Bounds on the magnetization of the extended Hubbard model on a chain with triangles, four-rings and four sites per cell at n = 1

Spin-½ electrons move on an infinite one-dimensional lattice with sites A, B, C and D in each cell. Each cell's bonds, with the far end's cell offset in brackets, are of five types:
  α: A–B, A–C
  β: A–D
  γ: B–D, C–D
  δ: A–C(1), B–A(1)
  ζ: D–D(1)
Coordination numbers are 5 for A and D, and 3 for B and C.

  H = Σ_bonds [−t T_ij + V q_i q_j] + Σ_sites (U/2) q_i²,

with T_ij = Σ_σ (c†_iσ c_jσ + h.c.) and q_i = n_i − 1. Here t = 1, V = 2 and U = 5. There is n = 1 electron per site. Let m be twice the total Sᶻ per site, and e(m) the lowest energy per site at that m. How large can m be in a ground state, with and without a field term −b m?

Bounds are rounded outwards (lower ones down, upper ones up), and the lines' intercepts down; a tiny safety margin can shift even round values. Percentages come from the printed numbers, and the percentage of saturation is rounded up.

Lower bounds come from Anderson's argument. In a symmetry-averaged state equivalent terms have equal means, so one cell of H − μ Σ q_i − 2bSᶻ has the same mean as any cluster operator h with the same total coefficient for each type of term. That mean is at least the lowest level of h over all particle numbers, or the sum of these if several clusters share h. The equivalent sites are B ~ C. The coefficients are optimized on the sites A0 B0 D0 A1 (I) and A0 B0 D0 D1 (II), and then on A0 B0 C0 D0 A1 C1 D1, there with T_ij and S_i·S_j allowed on further pairs (S_i the spin at i), in 4 s a point. Sites are named by position, so B1 is site B of cell 1. Upper bounds are from matrix-product states of bond dimension up to 56. The gap between the two is given relative to the energy 0.934 that the lowest trial state gains over uncorrelated sites, filled at random so as to minimize just the on-site terms. These have energy 0.

At m = 1/4, with sites numbered from 1 as listed, the coefficients on four sites, at μ = 0.31 and b = 0.96, round to
  h on I = −1.76 T_12 − 0.42 T_13 − 1.32 T_23 − 2 T_24 + 0.81 q_1² + 1.42 q_4² + 4.61 q_2² + 0.34 q_3² + 3.47 q_1 q_2 + 1.03 q_1 q_3 + 2.69 q_2 q_3 + 4 q_2 q_4 − 0.35 q_1 + 0.14 q_4 − 0.45 q_2 − 0.36 q_3 − 0.49 Sᶻ_1 − 1.25 Sᶻ_4 − 3.69 Sᶻ_2 + 0.12 Sᶻ_3.
  h on II = −0.24 T_12 − 0.58 T_13 − 0.68 T_23 − T_34 + 0.27 q_1² + 0.39 q_2² + 1.55 q_3² + 0.61 q_4² + 0.53 q_1 q_2 + 0.97 q_1 q_3 + 1.31 q_2 q_3 + 2 q_3 q_4 − 0.1 q_1 − 0.17 q_2 − 0.08 q_3 + 0.13 q_4 − 0.18 Sᶻ_1 − 0.15 Sᶻ_2 − 1.26 Sᶻ_3 − 0.78 Sᶻ_4.
With 0, 1, 2, … electrons the lowest levels are about 19.39, 1.59, −4.99, −5.481, −5.483, −5.482, −5.29, 0.43, 17.35 on I; 7.85, 0.89, −2.25, −2.725, −2.731, −2.730, −2.34, 0.60, 7.41 on II. The proved minima give e ≥ [−5.4833 − 2.7308 + 0.96]/4 ≥ −1.814. A separate certificate, not shown, has less rounded coefficients, and its own minima over all particle numbers give −1.813.

At m = 5/6, the coefficients on four sites, at μ = −0.34 and b = 2.82, round to
  h on I = −1.41 T_12 − 0.67 T_13 − 1.38 T_23 − 2 T_24 + 0.97 q_1² + 0.82 q_4² + 4.09 q_2² − 0.26 q_3² + 3.09 q_1 q_2 − 0.06 q_1 q_3 + 1.6 q_2 q_3 + 4 q_2 q_4 + 0.52 q_1 − 0.29 q_4 + 0.51 q_2 + 0.12 q_3 − 1.93 Sᶻ_1 − 3.07 Sᶻ_4 − 9.27 Sᶻ_2 − 1.6 Sᶻ_3.
  h on II = −0.59 T_12 − 0.33 T_13 − 0.62 T_23 − T_34 + 0.71 q_1² + 0.91 q_2² + 2.64 q_3² + 0.12 q_4² + 0.91 q_1 q_2 + 2.06 q_1 q_3 + 2.4 q_2 q_3 + 2 q_3 q_4 + 0.11 q_1 + 0.17 q_2 + 0.25 q_3 − 0.03 q_4 − 0.64 Sᶻ_1 − 2.01 Sᶻ_2 − 2.36 Sᶻ_3 − 1.68 Sᶻ_4.
The levels are about 13.39, −4.17, −6.82, −7.929, −7.937, −7.937, −6.33, −3.39, 15.11 on I; 11.25, 0.98, −2.18, −3.344, −3.345, −3.341, −1.96, 1.51, 12.25 on II. The proved minima give e ≥ [−7.9372 − 3.3451 + 2.82 × 10/3]/4 ≥ −0.471. A separate certificate with less rounded coefficients gives −0.470.

The table's other lower bounds, including all those on 7 sites, come from separate certificates that are not shown. Unless stated otherwise, what follows uses the better lower bound in each row. Full polarization is m = 1. Each certificate holds at every m, as a line of slope b below e(m).
m | lower bound, 4 sites | lower bound, 7 sites | upper bound | gap | the better bound's line
0 | −1.895 | −1.307 | −0.934 | 40% | −1.307
1/4 | −1.813 | −1.276 | −0.914 | 39% | −1.351 + 0.298m
1/2 | −1.382 | −1.024 | −0.777 | 26% | −1.754 + 1.459m
2/3 | −0.940 | −0.778 | −0.574 | 22% | −1.768 + 1.485m
3/4 | −0.705 | −0.641 | −0.448 | 21% | −2.561 + 2.56m
5/6 | −0.470 | −0.427 | −0.307 | 13% | −2.561 + 2.56m
The fully polarized state is a single product state, with e(1) = 0 exactly.

Without a field, no line may lie above a trial energy at the ground state's m. Here the state with m = 0 reaches −0.934, so m ≤ (−0.934 + 1.768)/1.485 ≤ 0.57. That is 57% of saturation at most. By convexity and spin reversal e(0) is the minimum, so full polarization costs at least 0.000 + 0.934 = 0.934 and at most 0.000 + 1.307 = 1.307 per site. To beat the state with m = 5/6, saturation needs b ≥ (0.000 + 0.307)/(1/6) ≥ 1.842.

In a field, m minimizes e − bm. A line a + sm and a trial value Φ of e − bm then require a + (s − b)m ≤ Φ.
  At b = 0.5 the state with m = 1/4 reaches −1.039, so m ≤ (−1.039 + 2.561)/(2.56 − 0.5) ≤ 0.74.
  At b = 1 the state with m = 1/2 reaches −1.277, so m ≤ (−1.277 + 2.561)/(2.56 − 1) ≤ 0.83.
  At b = 1.5 the state with m = 2/3 reaches −1.574, so m ≥ (−1.574 + 1.351)/(0.298 − 1.5) ≥ 0.18 and m ≤ (−1.574 + 2.561)/(2.56 − 1.5) ≤ 0.94.
  At b = 2 the state with m = 1 reaches −2.000, so m ≥ (−2.000 + 1.754)/(1.459 − 2) ≥ 0.45.

Convexity also brackets the field that holds a given m between chords (lower limits under 0.01 are left out):
  m = 1/4: b ≤ (−0.448 + 1.276)/0.5 ≤ 1.66
  m = 1/2: b ≤ (0.000 + 1.024)/0.5 ≤ 2.05
  m = 2/3: b ≥ (−0.778 + 0.914)/(5/12) ≥ 0.32 and b ≤ (0.000 + 0.778)/(1/3) ≤ 2.34
  m = 3/4: b ≥ (−0.641 + 0.914)/0.5 ≥ 0.54 and b ≤ (0.000 + 0.641)/0.25 ≤ 2.57
  m = 5/6: b ≥ (−0.427 + 0.777)/(1/3) ≥ 1.05 and b ≤ (0.000 + 0.427)/(1/6) ≤ 2.57